Free energy of the hard-core lattice gas on the hexagonal diamond lattice

The infinite hexagonal diamond lattice has sites A, B, C and D in each cell (x,y,z). The bonds are A–B, A–B(−1,0,0), A–B(0,−1,0), A–D(0,0,−1), B–C, C–D, C–D(1,0,0), C–D(0,1,0) and their translates, where a bare letter means cell 0. Each site holds n = 0 or 1 particles. The Boltzmann weight has a factor (1 − nᵢnⱼ) for each bond and (2/3)^nᵢ for each site. Z sums these weights on a box of N sites with free boundaries. Bound p = lim (ln Z)/N, which is −βf per site.

Bounds are rounded outwards (lower ones down, upper ones up), and the gaps between them come from the printed numbers.

Give the states 0, 1 independent probabilities (1, 0) on A and C; (3/5, 2/5) on B and D, which breaks no exclusion. By Gibbs–Bogoliubov, p is at least any state's entropy plus its mean log weight, here 0.3365 + (1/5) ln(2/3), so p ≥ 0.2554.

Order the sites by z, then y, then x, then letter, and write the weight as a product of one factor W per site, which depends on that site and on a few earlier ones, its shield. Summing over the last site turns its W into a number R(shield), and so on backwards, so each site multiplies Z by between min R and max R. Moving a positive factor from some sites in one W to their translates in another leaves p unchanged, and can make R more even. Each site is numbered 0, and its shield 1, 2, … is the first k of its list, but always includes those before the semicolon, with which it interacts.
A: B(−1,0,0), B(0,−1,0), D(0,0,−1); D(0,1,−1), B(1,−1,0), D(1,0,−1), C(−1,0,0), C(1,−1,0), C(0,−1,0), D(1,1,−1)
B: A; D(0,1,−1), B(1,−1,0), D(1,0,−1), C(−1,0,0), C(1,−1,0), C(0,−1,0), D(1,1,−1), D(0,2,−1), D(−1,2,−1)
C: B; C(−1,0,0), C(1,−1,0), C(0,−1,0), C(2,−1,0), D(1,1,−1), D(1,−1,0), D(0,1,−1), D(0,2,−1), D(−1,2,−1)
D: C, C(−1,0,0), C(0,−1,0); D(−1,0,0), D(1,−1,0), D(0,−1,0), C(1,−1,0), D(2,−1,0), D(−1,−1,0), D(1,−2,0)
States that break an exclusion within the shield cannot occur, and are left out.

With nothing moved, only the sites that interact with site 0 matter.
A: W = (1 − n₀n₁)(1 − n₀n₂)(1 − n₀n₃) · (2/3)^n₀, so R(000) = 1 + 2/3 = 5/3, and otherwise R = 1.
B: W = (1 − n₀n₁) · (2/3)^n₀, so R(0) = 1 + 2/3 = 5/3, R(1) = 1.
C: W = (1 − n₀n₁) · (2/3)^n₀, so R(0) = 1 + 2/3 = 5/3, R(1) = 1.
D: W = (1 − n₀n₁)(1 − n₀n₂)(1 − n₀n₃) · (2/3)^n₀, so R(000) = 1 + 2/3 = 5/3, and otherwise R = 1.
Hence 1 × 1 × 1 × 1 ≤ e^(4p) ≤ 5/3 × 5/3 × 5/3 × 5/3, and 0.000 ≤ p ≤ 0.511.

At k = 1, move factors from 1 of A to 0 of B; 2 of A to 0 of B; 3 of A to 0 of D; 1 of B to 0 of A; 1 of C to 0 of B; 1 of D to 0 of C; 2 of D to 0 of C and 3 of D to 0 of C.
A: W = (1 − n₀n₁)(1 − n₀n₂)(1 − n₀n₃) · (2/3)^n₀ · (8/7)^(n₁ + n₂ + n₃) · (3/4)^n₀, so R(000) = 1 + 1/2 = 3/2, R(001) = R(010) = R(100) = 8/7, R(011) = R(101) = R(110) = 64/49, R(111) = 512/343.
B: W = (1 − n₀n₁) · (2/3)^n₀ · (7/8)^(2n₀) · (4/3)^n₁ · (5/7)^n₀, so R(0) = 1 + 35/96 = 131/96, R(1) = 4/3.
C: W = (1 − n₀n₁) · (2/3)^n₀ · (7/5)^n₁ · (6/7)^(3n₀), so R(0) = 1 + 144/343 = 487/343, R(1) = 7/5.
D: W = (1 − n₀n₁)(1 − n₀n₂)(1 − n₀n₃) · (2/3)^n₀ · (7/8)^n₀ · (7/6)^(n₁ + n₂ + n₃), so R(000) = 1 + 7/12 = 19/12, R(001) = R(010) = R(100) = 7/6, R(011) = R(101) = R(110) = 49/36, R(111) = 343/216.
Hence 8/7 × 4/3 × 7/5 × 7/6 ≤ e^(4p) ≤ 3/2 × 131/96 × 487/343 × 343/216, and 0.227 ≤ p ≤ 0.383.

Next, arbitrary moved factors are optimized for each side separately, the lower one by a local search. The upper bound is then the Markov entropy decomposition, which replaces the entropy per site by that of a site given its shield. Gaps are relative to Δ ≈ 0.320, the midpoint of the best bounds.
k | shield states | p ≥ | p ≤ | gap/Δ | time
1 | 20 | 0.300 | 0.377 | 24% | 0.2 s
2 | 24 | 0.301 | 0.347 | 14% | 0.3 s
3 | 32 | 0.302 | 0.347 | 14% | 0.3 s
4 | 60 | 0.309 | 0.326 | 5.3% | 0.4 s
6 | 206 | 0.314 | 0.325 | 3.4% | 0.6 s
8 | 574 | 0.3172 | 0.3229 | 1.8% | 1 s
10 | 2,152 | 0.3177 | 0.3218 | 1.3% | 6 s

The Bethe approximation, 0.3192, is not excluded by the bounds. At k = 8, the upper bound is 0.511 with nothing moved, 0.3767 with one-site factors, 0.3287 with pairs, 0.3230 with triples and 0.3229 with four-site factors, as with all factors.

The local distribution that attains the k = 10 upper bound has, uncertified, ⟨nᵢ⟩ = 0.194, against 0.200 in the product state. With the weight (2/3)^(nᵢ) changed to w^(nᵢ), w = 5/9 gives p ≤ 0.2878 and w = 4/5 gives p ≤ 0.3584. As p is convex in ln w, with slope ⟨nᵢ⟩, chords to p ≥ 0.3177 prove 0.163 ≤ ⟨nᵢ⟩ ≤ 0.224, averaged over sites. For the entropy s = p − ⟨nᵢ⟩ ln(2/3) that means 0.383 ≤ s ≤ 0.413, out of ln 2 = 0.693.